Sturmian bounds for LiH₃⁵⁺ as a kite

Nuclei 1,2 (charge 1) are at height z = 0, 0.4 from the z axis, at azimuths 0° and 180°; nucleus 3 (charge 3) is at (0,0,1.36); nucleus 4 (charge 1) is at (0,0,−0.96). They are held fixed. An electron in ℝ³, at distances r₁, …, r₄ from them, has H = −½Δ − 1/r₁ − 1/r₂ − 3/r₃ − 1/r₄ in atomic units. We enclose its ground energy E.

Bounds are rounded outwards (lower ones down, upper ones up), and the ratios Mv/v up for E's lower bound and down for its upper one. Gaps and percentages of −E come from the printed bounds.

The point group C₂v makes the sites within {1,2} equivalent. The table gives the distances Rᵢⱼ, the potential of the other charges Zⱼ, and ⟨H⟩ (rounded up) in each nucleus's own 1s orbital. Distances, overlaps and matrices are shown rounded, but used unrounded.
site | to 1 | to 2 | to 3 | to 4 | Σ Zⱼ/Rᵢⱼ | 1s energy
1 | 0 | 0.8 | 1.42 | 1.04 | 4.33 | −3.82
3 | 1.42 | 1.42 | 0 | 2.32 | 1.84 | −6.34
4 | 1.04 | 1.04 | 2.32 | 0 | 3.22 | −3.18
Site 3 gives E ≤ −6.34, and merging all 6 units of charge gives E ≥ −18.

In the inner product of −½Δ + k²/2, k/rᵢ = Σₙ Pᵢₙ/n, where Pᵢₙ projects on the n² Sturmians of shell n about site i (hydrogen orbitals, all with exponent k). So H ≥ −k²/2 exactly when K = Σ ZᵢPᵢₙ/n is at most k (Birman–Schwinger). Past shell N, replacing 1/n by 1/(N+1) raises K and gives a lower bound on E, while replacing it by 0 gives an upper bound. As Σₙ Pᵢₙ = 1, either leaves a finite matrix.

For N = 1, K ≤ 3 + ½Σ ZᵢPᵢ₁, and that sum's nonzero eigenvalues are those of Mᵢⱼ = S(Rᵢⱼ)Zⱼ, with the overlap S(R) = (1+kR)e^(−kR). For a positive v, the top one lies between the least and greatest (Mv)ᵢ/vᵢ (Collatz–Wielandt). At k = 4.6, S(0.8) = 0.118, S(1.04) = 0.048, S(1.42) = 0.011 and the rest are under 0.0005. Here are M, with its columns summed over equivalent sites, and a v:
M | 1,2 | 3 | 4 | v | Mv/v
1 | 1.118 | 0.033 | 0.048 | 1 | 1.200
3 | 0.022 | 3 | <0.001 | 1 | 3.023
4 | 0.097 | 0.001 | 1 | 1 | 1.098
So K ≤ 3 + 3.023/2 ≤ 4.6, and E ≥ −10.58.
For the upper bound, K ≥ Σ ZᵢPᵢ₁. At k = 3, S(0.8) = 0.308, S(1.04) = 0.182, S(1.42) = 0.075 and S(2.32) = 0.0076. Here are M, with its columns summed over equivalent sites, and a v:
M | 1,2 | 3 | 4 | v | Mv/v
1 | 1.308 | 0.224 | 0.182 | 1 | 3.101
3 | 0.149 | 3 | 0.008 | 8 | 3.018
4 | 0.364 | 0.023 | 1 | 0 | –
So K reaches 3.018 ≥ 3, and E ≤ −4.5.

More shells, with k tuned, give these bounds in interval arithmetic. Only functions invariant under C₂v are needed, as the ground state is positive.
N | functions | tail 6/(N+1) | lower | upper | gap/(−E) | time
1 | 3 | 3 | −10.2 | −4.5 | 89% | 20 ms
2 | 10 | 2 | −8.03 | −4.89 | 49% | 20 ms
3 | 24 | 3/2 | −7.18 | −5.45 | 27% | 20 ms
4 | 46 | 6/5 | −6.82 | −5.81 | 16% | 20 ms
6 | 124 | 6/7 | −6.56 | −6.15 | 6.4% | 40 ms
8 | 260 | 2/3 | −6.48 | −6.27 | 3.3% | 0.1 s
12 | 770 | 6/13 | −6.425 | −6.348 | 1.2% | 0.8 s
16 | 1704 | 6/17 | −6.410 | −6.371 | 0.61% | 5.5 s
From N = 8 to 16 the gap falls like N^−2.4. The upper bound passes site 3's −6.34 by N = 12. An uncertified Ritz calculation in 217 Gaussians gives −6.394.

A cut only misprices the weight beyond it. Here, uncertified, are the N = 16 trial state's weights ⟨Pᵢₙ⟩ in percent, the Gaussians' ⟨1/rᵢ⟩ = −∂E/∂Zᵢ, and the same derivative of the N = 2 lower bound.
site | n=1 | 2 | 3 | 4 | 5 | 6 | 7 | n>7 | ⟨1/rᵢ⟩ | at N=2
1 | 1.8 | 8.5 | 22.6 | 25.5 | 11.9 | 7.7 | 4.6 | 17.4 | 0.763 | 1.34
3 | 94.4 | 4.6 | 0.7 | 0.2 | 0.1 | <0.1 | <0.1 | <0.1 | 2.91 | 3.95
4 | 0.1 | 0.6 | 3.1 | 9.7 | 18.2 | 18.1 | 10.3 | 39.9 | 0.454 | 1.32
So ⟨−½Δ⟩ ≈ −6.394 + 2×0.763 + 3×2.91 + 0.454 ≈ 4.3. Cutting only some sites from 12 shells to 2 drops the lower bound from −6.425 to −7.232 for {1,2} (13% of −E), −7.022 for {4} (9.4%) and −6.428 for {3} (0.047%).

Multiplying every length by t, at N = 12, with the nuclear repulsion U ≥ 8.698/t:
t | E | gap/(−E) | E + U at least
0.25 | [−11.6106, −11.6040] | 0.057% | 23.1
0.5 | [−8.539, −8.520] | 0.22% | 8.85
0.75 | [−7.125, −7.083] | 0.59% | 4.47
1 | [−6.425, −6.348] | 1.2% | 2.27
1.25 | [−6.04, −5.92] | 2.0% | 0.918
1.5 | [−5.81, −5.64] | 3.0% | −0.0114
2 | [−5.53, −5.27] | 4.9% | −1.19
E rises with t (Lieb–Simon), so each row's lower bound holds out to the next, starting from −18 at t = 0. That keeps E + U above Li²⁺'s −4.5 for all t ≤ 2.